Two protons and three neutrons in the 0d5/2 shell with a delta force: bounds on the lowest T = 1/2 level

Two protons and three neutrons occupy one j = 5/2 orbit, a finite basis of 12 states, as in the simplest model of ²¹Ne on a ¹⁶O core. In MeV,
H = −2 n₀ − 0.54 n₁ − 0.46 n₂ − 0.3 n₃ − 0.19 n₄ − 0.48 n₅,
where n_J counts the pairs of angular momentum J = 0, …, 5 (isospin 1 for even J, 0 for odd). The pair energies are those of an attractive contact force whose spin-triplet strength is 0.5 times its singlet strength, scaled and rounded. Bound E, the lowest of the 24 levels with isospin T = 1/2 and any total spin I.

After allowing for any numerical error, bounds are rounded outwards (lower ones down, upper ones up). Gaps and percentages come from the printed numbers.

⟨H⟩ depends only on the mean n_J ≥ 0, so minimizing it under any conditions that every state obeys bounds E from below. There are 5·4/2 = 10 pairs, so E ≥ 10·(−2) = −20. Written as a sum over pairs, T² fixes Y = n₀ + n₂ + n₄ at T(T + 1)/2 + 3·5·3/8 = 6. These sum rules give −14.16, at n₀ = 6 and n₁ = 4.

The square of the rank-k multipole operator (k = 1, …, 5) can't be negative. Recoupled into pairs, it is G_k = 5 + 2 Σ R_k(J) n_J ≥ 0, with R_k(J) = −6(−1)^J{5/2 5/2 J; 5/2 5/2 k} (a 6j symbol). The isovector one (k ≥ 1) is G′_k = 15 + 2 (Σ_(J even) − 3 Σ_(J odd)) R_k(J) n_J ≥ 0. The SO(5) quasi-spin Casimir gives n₀ = [(5 − v)(13 − v)/4 + t(t + 1) − 3/4]/6 at seniority v and reduced isospin t. State counting allows (v, t) = (1, 1/2), (3, 3/2), (3, 1/2) and (5, 1/2), with n₀ = 2, 4/3, 5/6 and 0, so n₀ ≤ 2.

Of these 11 inequalities the minimum violates five. Each step imposes the violated one that raises the bound most. Only the closest runners-up are named, and bounds come from the unrounded minima.
1. Imposing n₀ ≤ 2 gives E ≥ −8.00, at n₀ = 2, n₁ = 4 and n₂ = 4. In its place, G₃ (which was −9.5) would give −11.03, G₁ (which was −14) would give −12.91 and G₅ (which was −1.3) would give −12.97.
2. G₁ = 5 − (70 n₀ + 62 n₁ + 46 n₂ + 22 n₃ − 10 n₄ − 50 n₅)/35 is −11.3 there. Imposing G₁ ≥ 0 gives E ≥ −7.79, at n₀ = 2, n₁ ≈ 0.455, n₂ = 4 and n₅ ≈ 3.54. In its place, G′₅ (which was −9.0) would give −7.88.
3. G′₁ = 15 − (70 n₀ − 186 n₁ + 46 n₂ − 66 n₃ − 10 n₄ + 150 n₅)/35 is −7.0 there. Imposing G′₁ ≥ 0 gives E ≥ −7.53, at n₀ = 2, n₁ ≈ 1.004, n₂ ≈ 2.902, n₄ ≈ 1.098 and n₅ ≈ 2.996. In its place, G₅ (which was −1.2) would give −7.58.
Now all 11 hold. The linear program's multipliers give a certificate, in which no term after the first is negative in this sector. Using Σ n_J = 10,
H = −6019/800 + (153/700) n₃ + (997/700) (2 − n₀) + (21/160) G₁ + (3/80) G′₁ + (47/175) (Y − 6) ≥ −6019/800.
Leaving out one group at a time, the linear program falls to −8.31 without seniority, to −7.88 without the odd-rank G_k and to −7.58 without the G′_k, and can spare the even-rank G_k.

Trial states in this sector bound E from above. The one of seniority 1, with n_J ≈ 2.00, 0.57, 1.43, 1.33, 2.57, 2.10, gives E ≤ −6.85. The best T = 1/2 vector in 36 determinants (10 ms), with n_J ≈ 1.97, 0.68, 1.59, 1.07, 2.44, 2.25, gives E ≤ −6.90. The best vector's excess of 0.63 MeV over −7.53 comes from the certificate's terms (multiplier times value in the unrounded state), led by (153/700)·1.07 for n₃ (37%), (3/80)·5.67 for G′₁ (34%), (21/160)·1.00 for G₁ (21%) and (997/700)·0.0279 for (2 − n₀) (6%). The other 2% is rounding.

For O of the form a†a†a† (T1) or a†a†a (T2), the three-body terms of O†O + OO† ≥ 0 cancel, which leaves 25 matrix conditions on the n_J, of size ≤ 6. Step 3 violates eight, above all T2 at rank 7/2 and isospin 1/2. That one implies −71 n₀ + 224 n₁ − 25 n₂ + 189 n₃ + 36 n₄ − 56 n₅ ≥ 0, where step 3 has −118, and this cut alone gives −7.39. With all 25, a minimum (uncertified) has n_J ≈ 2.00, 1.14, 2.23, 0.18, 1.77, 2.68.
conditions | E ≥ | gap | time
sum rules | −14.16 | 261% | <1 ms
linear program | −7.53 | 23% | <1 ms
+ T1 | −7.34 | 16% | 10 ms
+ T2 | −7.32 | 15% | 40 ms
Gaps to the upper bound are shares of the 2.78 MeV of binding below −4.12, the mean energy of all T = 1/2 states. So −7.32 ≤ E ≤ −6.90 MeV, with the lower bound from the T2 row, whose own certificate isn't printed.

Adding ⟨H⟩ ≤ −6.9 and extremizing each n_J encloses its mean in the true lowest state.
J | linear program | + T1, T2
0 | 1.56 to 2.00 | 1.68 to 2.00
1 | 0.00 to 1.74 | 0.36 to 1.33
2 | 1.02 to 3.53 | 1.30 to 2.84
3 | 0.00 to 2.02 | 0.06 to 1.74
4 | 0.91 to 2.98 | 1.47 to 2.70
5 | 1.79 to 3.30 | 1.81 to 2.78
An average state of this isospin has n₀ = 0.4, so the lowest one has at least 4.2 times as many J = 0 pairs.